Bounds on the spread of a 5σ hole in AlN

AlN has a bond of 1.67 Å, with z pointing from Al to N. Ĥ is the Coulomb Hamiltonian of 8 electrons (12 more are frozen) in 8 orbitals: 5σ² 2π⁴ 6σ² of Hartree–Fock (RHF) in cc-pVTZ, and the 4 virtual combinations closest to the STO-3G space. Its rounded integrals define a finite-basis problem, not the continuum one. Energies are in eV, with totals counted from E(RHF) = −296.191 Eh. The Fock levels are 5σ −26.54 (84% on N), 2π −10.75 (88% on N), 6σ −10.14 (79% on Al), 7σ 1.60 (63% on N), 3π 7.83 (88% on Al) and 8σ 17.74 (68% on Al). Percentages are uncertified weights of orbitals on atoms and, below, of vectors in excitations i → a of the RHF determinant (only the largest are listed).

ψ is the lowest of 492 ¹A₁ states (in C₂v). An electron is suddenly removed from 5σ. Bound the probability F(t) that the ion is left less than t above ψ, from k Lanczos steps on the normalized hole state. Their diagonal and off-diagonal elements a_k and b_k are fixed by its first 2k energy moments (ψ comes from an untimed, verified diagonalization). Bounds are rounded outwards. Widths are taken from the printed bounds; other table entries, intermediate steps and diagnostics use unrounded values.

The 5σ spin orbital has occupation 0.9926, and its hole spreads over 616 ²A₁ states with mean a₁ = 26.308, against Koopmans' 26.54. The variance, b₁² = 7.134², is 32% 5σ 2π → 3π, 29% 5σ 6σ → 7σ and 9.4% 5σ² → 8σ. By Cantelli, F(18) ≤ 7.134²/(7.134² + 8.308²) ≈ 0.425 and F(42) ≥ 15.692²/(7.134² + 15.692²) ≈ 0.828.

With a₂ = 41.776 and b₂ = 15.069, the orthonormal polynomials at t = 30 are p₁ = 3.692/7.134 = 0.5175 and p₂ = (−11.776×0.5175 − 7.134)/15.069 = −0.8778. So a line at 30 can hold at most 1/(1 + 0.5175² + 0.8778²) ≈ 0.491. It does so when the Lanczos matrix is extended to 3×3 with the diagonal element 30 − 15.069×0.5175/(−0.8778) ≈ 38.9, which gives the rounded weights 0.4782 at 20.6, 0.4906 at 30 and 0.0313 at 56.4. By the Chebyshev–Markov–Stieltjes inequalities, its weight below t, without and with that line, encloses the true one: F(30) is in [0.478, 0.969]. No gap is needed.

The chain goes on with (a, b) = (53.4, 23.0), (63.6, 30.0), …, and 32 steps take 14 ms. The table bounds F(t), and its last row the most that any cell of a fine partition of the energy axis can hold:
t | k = 1 | k = 2 | k = 4 | k = 8 | k = 16 | k = 32
18 | [0, 0.425] | [0, 0.238] | [0, 0.143] | [0, 0.117] | [0.007, 0.063] | [0.013, 0.025]
22 | [0, 0.733] | [0, 0.683] | [0, 0.666] | [0.017, 0.579] | [0.026, 0.537] | [0.064, 0.349]
24 | [0, 0.906] | [0, 0.900] | [0.078, 0.816] | [0.117, 0.784] | [0.287, 0.700] | [0.475, 0.652]
26 | [0, 0.999] | [0.100, 0.945] | [0.257, 0.884] | [0.370, 0.837] | [0.489, 0.768] | [0.610, 0.671]
28 | [0.053, 1] | [0.306, 0.959] | [0.410, 0.927] | [0.533, 0.877] | [0.578, 0.847] | [0.634, 0.743]
30 | [0.211, 1] | [0.478, 0.969] | [0.527, 0.953] | [0.625, 0.914] | [0.664, 0.893] | [0.730, 0.872]
34 | [0.537, 1] | [0.674, 0.985] | [0.701, 0.977] | [0.748, 0.961] | [0.812, 0.932] | [0.855, 0.905]
42 | [0.828, 1] | [0.833, 1] | [0.882, 0.994] | [0.907, 0.988] | [0.922, 0.983] | [0.937, 0.977]
any one line | ≤ 1 | ≤ 0.92 | ≤ 0.76 | ≤ 0.70 | ≤ 0.59 | ≤ 0.50

Diagonalization (uncertified) finds the main lines 0.052 at 18.89 (49% 2π 6σ → 3π), 0.31 at 22.19 (24% 5σ hole), 0.21 at 23.43 (31% 2π 6σ → 3π) and 0.18 at 29.19 (37% 5σ 6σ → 7σ). The widest interval left, at t = 22, is 0.19 eV from the line at 22.19. By k = 32, at least 50% of the 5σ hole is provably outside its strongest line.

For each hole, the same bounds on F at a window's two ends bound the weight in it:
hole | occupation | a₁ | b₁ | k | heaviest Ritz line | window | weight in it
5σ | 0.993 | 26.31 | 7.13 | 32 | 0.302 at 22.05 | 20 to 24 | [0.383, 0.609]
2π | 0.969 | 10.55 | 5.78 | 32 | 0.802 at 8.33 | 6 to 10 | [0.801, 0.802]
6σ | 0.891 | 11.53 | 3.30 | 32 | 0.610 at 10.84 | 9 to 13 | [0.978, 0.979]